Onsager's bound for 115 line charges in a round harmonic trap

115 classical line charges (or point vortices) move in a plane: 20 of kind A (charge q = 1, stiffness s = 1), 20 of kind B (charge q = 1, stiffness s = 2), 25 of kind C (charge q = 1, stiffness s = 3) and 50 of kind D (charge q = 1, stiffness s = 4). A pair at distance r has the energy −qq′ ln r, and the trap gives each particle qsρ²/2, where ρ is its distance from the centre. A charge 4 of the same sign is fixed at the centre. Enclose the lowest energy E₀.

Bounds are rounded outwards (lower ones down, upper ones up). Percentage gaps come from the printed bounds.

Onsager's idea is to smear each charge over a disc of radius a. By Newton's theorem that can only lower the repulsions, and it adds the self-energy q²(1/8 − ½ ln a). The result is a charged fluid, whose energy is convex in its density, so it can't lie below the fluid's equilibrium.

The fluid. A layer that encloses the charge y balances at ρ² = y/s, and adds (y/2)(1 − ln(y/s)) per unit charge, whose integral is y²(3/8 − ¼ ln(y/s)). Stiffer kinds lie inside, with empty gaps between them.
kind | y | ρ | energy
D | 4 to 54 | 1 to 3.674 | −809.86
C | 54 to 79 | 4.243 to 5.132 | −1749.37
B | 79 to 99 | 6.285 to 7.036 | −2489.86
A | 99 to 119 | 9.95 to 10.909 | −4025.10
The total is −9074.19.

Smearing also raises a particle's trap energy by (1/4)qsa². The two costs are least at a² = q/s, when the disc has the fluid's density, and then total q²(3/8 − ½ ln a). The table uses the unrounded a.
kind | a | cost each | cost in all
A | 1 | 0.375 | 7.50
B | 0.7071 | 0.54829 | 10.97
C | 0.5774 | 0.64965 | 16.24
D | 0.5 | 0.72157 | 36.08
Subtracting 70.79 gives E₀ ≥ −9144.98.

The best of 272 numerical descents gives −9144.98 ≤ E₀ ≤ −9140.11. Its particles lie at these ρ:
kind | fluid | crystal | 2a | median distance to the nearest particle of any kind
A | 9.95–10.91 | 20 at 10.42 | 2.00 | 3.26
B | 6.28–7.04 | 20 at 6.65 | 1.41 | 2.00
C | 4.24–5.13 | 25 at 4.69 | 1.15 | 1.17
D | 1.00–3.67 | 10 at 1.45–1.47, 17 at 2.30–2.40, 23 at 3.22–3.27 | 1.00 | 0.87

Overlapping discs account for 0.8% of the gap (uncertified, from unrounded values): 88 DD pairs within 1.00, the closest at 0.85. The rest is the smeared crystal's energy above the fluid's. Relative to Σq² = 115, the gap is 4.2%. Other shapes, each at its best size, do no better:
smearing | lower bound | gap
hollow rings | −9150.6 | 9.1%
Gaussian clouds | −9147.20 | 6.2%
discs of one radius, 0.586 | −9148.06 | 6.9%